Casimir bounds for a Heisenberg magnet on an infinite sawtooth chain

Site i has spin sᵢ and spin vector Sᵢ (ħ = 1). H is the sum of h over all shifts of the site numbers by multiples of 2. Enclose the ground-state energy per cell, e₀, for
  (a) h = 4S₁·S₂ + S₁·S₃ + S₂·S₃, with all spins 1/2
  (b) h = 3S₁·S₂ + 5S₁·S₃ + 5S₂·S₃, with all spins 1/2
  (c) h = S₁·S₂ + 2S₁·S₃ + 2S₂·S₃, with spin 5/2 on site 1; 1/2 on site 2
  (d) h = 2S₁·S₂ + 2S₁·S₃ + 3S₂·S₃, with all spins 3/2

(a) Giving each term its own lowest eigenvalue, e₀ ≥ −9/2. Larger blocks can do better, and the addition of angular momenta solves some of them. Translates of a term count as the same term.

If the spins of two groups of sites add up to p ≥ q, the scalar product of their spin vectors is at least −q(p + 1). Allowing stars (a site with some of its neighbours), write h as the sum of the left sides in
  3S₁·S₂ ≥ −3·(1/2)·(3/2) = −9/4
  (1/2)S₃·(S₂ + S₄) ≥ −(1/2)·(1/2)·2 = −1/2
  (1/2)S₃·(S₁ + S₂ + S₄ + S₅) ≥ −(1/2)·(1/2)·3 = −3/4
The shared terms add up: 3 + 1/2 + 1/2 = 4 for S₁·S₂; 1/2 + 1/2 = 1 for S₂·S₃; (1/2)·2 = 1 for S₁·S₃. So e₀ ≥ −7/2 = −3.5.

Over all pairs of a group with total spin S, Σ Sᵢ·Sⱼ = [S(S+1) − Σ sᵢ(sᵢ+1)]/2. Allowing fully connected groups, write h as the sum of the left sides in
  3S₁·S₂ ≥ −9/4
  S₁·S₂ + S₁·S₃ + S₂·S₃ ≥ (3/4 − 3·(3/4))/2 = −3/4
Here 3 + 1 = 4 for S₁·S₂. So e₀ ≥ −3.

For an upper bound, take the state, repeated every two sites, with
  the singlet S₁·S₂ = −3/4
A bond between separate factors of the state gives ⟨Sᵢᶻ⟩⟨Sⱼᶻ⟩. This gives ⟨h⟩ = 4·(−3/4) = −3. The bounds meet, so e₀ = −3.

(b) Term by term, e₀ ≥ −39/4.

Allowing stars, write h as the sum of the left sides in
  2S₃·S₂ ≥ −2·(1/2)·(3/2) = −3/2
  (1/2)S₃·(S₂ + S₄) ≥ −1/2
  (5/2)S₃·(S₁ + S₂ + S₄ + S₅) ≥ −(5/2)·(1/2)·3 = −15/4
Here 2 + 1/2 + 5/2 = 5 for S₂·S₃; 1/2 + 5/2 = 3 for S₁·S₂; (5/2)·2 = 5 for S₁·S₃. So e₀ ≥ −23/4 = −5.75.

Allowing fully connected groups, write h as the sum of the left sides in
  S₃·S₂ ≥ −(1/2)·(3/2) = −3/4
  S₃·(S₁ + S₂ + S₅) ≥ −(1/2)·(5/2) = −5/4
  3[S₁·S₂ + S₁·S₃ + S₂·S₃] ≥ 3(3/4 − 3·(3/4))/2 = −9/4
Here 1 + 1 + 3 = 5 for S₂·S₃; 1·2 + 3 = 5 for S₁·S₃. So e₀ ≥ −17/4 = −4.25.

For an upper bound, take the state, repeated every two sites, with
  the singlet S₂·S₃ = −3/4
This gives ⟨h⟩ = 5·(−3/4) = −15/4 = −3.75.

Hence −4.25 ≤ e₀ ≤ −3.75, a gap of 13% of the trial energy's depth below the spectrum's mean (at 0). A ring of 12 sites gives −3.876 (uncertified).

(c) Term by term, e₀ ≥ −91/4.

Allowing stars, write h as the sum of the left sides in
  S₃·S₂ ≥ −(1/2)·(7/2) = −7/4
  S₃·(S₁ + S₂ + S₄ + S₅) ≥ −(5/2)·7 = −35/2
Here 1 + 1 = 2 for S₂·S₃; 1·2 = 2 for S₁·S₃. So e₀ ≥ −77/4 = −19.25.

Allowing fully connected groups, write h as the sum of the left sides in
  (1/2)S₃·S₂ ≥ −(1/2)·(1/2)·(7/2) = −7/8
  (1/2)S₃·(S₁ + S₂ + S₅) ≥ −(1/2)·(5/2)·(13/2) = −65/8
  S₁·S₂ + S₁·S₃ + S₂·S₃ ≥ (3/4 − 2·(35/4) − 3/4)/2 = −35/4
Here 1/2 + 1/2 + 1 = 2 for S₂·S₃; (1/2)·2 + 1 = 2 for S₁·S₃. So e₀ ≥ −71/4 = −17.75.

For an upper bound, take the state, repeated every four sites, with
  S₁ᶻ = 5/2, S₂ᶻ = 1/2, S₃ᶻ = −5/2, S₄ᶻ = −1/2
Two cells give e₀ ≤ [(5/2)·(1/2) + 2·(5/2)·(−5/2) + 2·(1/2)·(−5/2) + (−5/2)·(−1/2) + 2·(−5/2)·(5/2) + 2·(−1/2)·(5/2)]/2 = −55/4 = −13.75.

Hence −17.75 ≤ e₀ ≤ −13.75, a gap of 29% of the trial energy's depth below the spectrum's mean (at 0). A ring of 6 sites, which the trial state does not fit, gives −11.332.

(d) Term by term, e₀ ≥ −105/4.

Allowing stars, write h as the sum of the left sides in
  S₃·S₂ ≥ −(3/2)·(5/2) = −15/4
  S₃·(S₂ + S₄) ≥ −(3/2)·4 = −6
  S₃·(S₁ + S₂ + S₄ + S₅) ≥ −(3/2)·7 = −21/2
Here 1 + 1 + 1 = 3 for S₂·S₃; 1 + 1 = 2 for S₁·S₂; 1·2 = 2 for S₁·S₃. So e₀ ≥ −81/4 = −20.25.

Allowing fully connected groups, write h as the sum of the left sides in
  S₃·S₂ ≥ −15/4
  2[S₁·S₂ + S₁·S₃ + S₂·S₃] ≥ 2(3/4 − 3·(15/4))/2 = −21/2
Here 1 + 2 = 3 for S₂·S₃. So e₀ ≥ −57/4 = −14.25.

For an upper bound, take the state, repeated every two sites, with
  the singlet S₂·S₃ = −15/4
This gives ⟨h⟩ = 3·(−15/4) = −45/4 = −11.25.

Hence −14.25 ≤ e₀ ≤ −11.25, a gap of 27% of the trial energy's depth below the spectrum's mean (at 0). A ring of 6 sites gives −11.653.